Sharing out the kinetic energy in H₁₃¹²⁺ as a centred cuboctahedron

Nucleus 1 (charge 1) is at the origin; nuclei 2–13 (charge 1) are 1.2 from the origin along the permutations of (±1,±1,0). They are held fixed. An electron in ℝ³, at distances r₁, …, r₁₃ from them, has H = −½Δ − 1/r₁ − … − 1/r₁₃ in atomic units. How well do fragments of fewer than 13 nuclei bound its ground energy E from below?

Bounds are rounded outwards (lower ones down, upper ones up). Gaps, and the percentages of them closed, come from the printed bounds.

The point group Oh makes the sites within {2–13} equivalent. The distances are
site | to 1 | to 2–13
1 | – | 1.2 (×12)
2 | 1.2 | 1.2 (×4), 1.70 (×2), 2.08 (×4), 2.4

If H is an average of Hamiltonians with charges on fewer sites, E is at least the average of their ground energies, since H's ground state is a trial state for each of these fragments. If each fragment's weight is shared among its images under Oh, it's enough to match the total charges 1 on {1} and 12 on {2–13}. Single atoms do best with charge 13 each and the weights 1/13 and 12/13, which gives E ≥ −84.5. For more sites, a search with linear programs picks weights, and charges in steps of 1. Beyond pairs it skips some sets of sites, favouring the most spread out. Pairs are certified in spheroidal coordinates, larger fragments by Birman–Schwinger.

With nearest-neighbour pairs:
−½Δ − 7/r₁ − 7/r₂ (sites 1.2 apart) ≥ −30.43, weight 1/7
−½Δ − 6/r₂ − 6/r₃ (sites 1.2 apart) ≥ −23.18, weight 1/2
−½Δ − 7/r₂ − 7/r₃ ≥ −30.43, weight 5/14
The charges add up: (1/7)(7) = 1 on {1}; (1/7)(7) + (1/2)(12) + (5/14)(14) = 12 on {2–13}. So E ≥ −(1/7)(30.43) − (1/2)(23.18) − (5/14)(30.43) ≥ −26.81.

With all pairs:
−½Δ − 7/r₁ − 7/r₂ (sites 1.2 apart) ≥ −30.43, weight 1/7
−½Δ − 6/r₂ − 6/r₁₃ (sites 2.4 apart) ≥ −20.51, weight 1/2
−½Δ − 7/r₂ − 7/r₁₃ ≥ −27.42, weight 5/14
The charges add up: (1/7)(7) = 1 on {1}; (1/7)(7) + (1/2)(12) + (5/14)(14) = 12 on {2–13}. So E ≥ −(1/7)(30.43) − (1/2)(20.51) − (5/14)(27.42) ≥ −24.40.

With triples:
−½Δ − 5/r₁ − 5/r₂ − 5/r₁₃ (sites 1.2, 1.2, 2.4 apart) ≥ −20.95, weight 1/5
−½Δ − 4/r₂ − 4/r₈ − 4/r₁₂ (sites 2.08, 2.08, 2.08 apart) ≥ −12.02, weight 2/3
−½Δ − 5/r₂ − 5/r₈ − 5/r₁₂ ≥ −17.55, weight 2/15
The charges add up: (1/5)(5) = 1 on {1}; (1/5)(10) + (2/3)(12) + (2/15)(15) = 12 on {2–13}. So E ≥ −(1/5)(20.95) − (2/3)(12.02) − (2/15)(17.55) ≥ −14.55.

With quadruples:
−½Δ − 3/r₁ − 4/r₂ − 4/r₈ − 4/r₁₂ (sites 1.2, 1.2, 1.2, 2.08, 2.08, 2.08 apart) ≥ −15.16, weight 1/3
−½Δ − 3/r₂ − 3/r₅ − 3/r₁₁ − 3/r₁₂ (sites 1.70, 2.08, 2.08, 2.08, 2.08, 1.70 apart) ≥ −9.68, weight 2/3
The charges add up: (1/3)(3) = 1 on {1}; (1/3)(12) + (2/3)(12) = 12 on {2–13}. So E ≥ −(1/3)(15.16) − (2/3)(9.68) ≥ −11.51.

All 13 nuclei together, with 20 Sturmian shells each, give −9.9918 ≤ E ≤ −9.9907 in 2.8 s. Gaps are measured from −9.9907.
fragments | site sets tried | lower | gap/(−E) | previous gap closed | added time
atoms | 2 | −84.5 | 746% | – | –
nearest-neighbour pairs | 2 | −26.81 | 168% | 77% | 0.3 s
all pairs | 5 | −24.40 | 144% | 14% | 0.2 s
triples | 7 | −14.55 | 46% | 68% | 10 s
quadruples | 7 | −11.51 | 15% | 67% | 21 s

By weight, the chosen pairs are 2.23 apart, against 1.64 over all 78 pairs. Searching again without one pair and its equivalents takes −24.40 to −27.01 for {1,2} and −24.76 for {2,13}. The pair bound lets each fragment choose its own state, with these uncertified moments:
state | ⟨−½Δ⟩ | ⟨1/r⟩ at 1 | ⟨1/r⟩ at 2–13
{1,2}, charges 7, 7 | 24.0 | 3.89 | 3.89
{2,13}, charges 6, 6 | 18.0 | – | 3.21
{2,13}, charges 7, 7 | 24.5 | – | 3.71
all 13 | 1.5 | 1.62 | 0.820
On average they pay 21.2 of kinetic energy for 45.6 of attraction, where the real state pays 1.5 for 11.5.

The nuclei repel by at least 51.11, so the −26.81 from nearest-neighbour pairs, unlike the atoms' bound, puts this geometry above −0.5, the energy of hydrogen and 12 distant bare nuclei.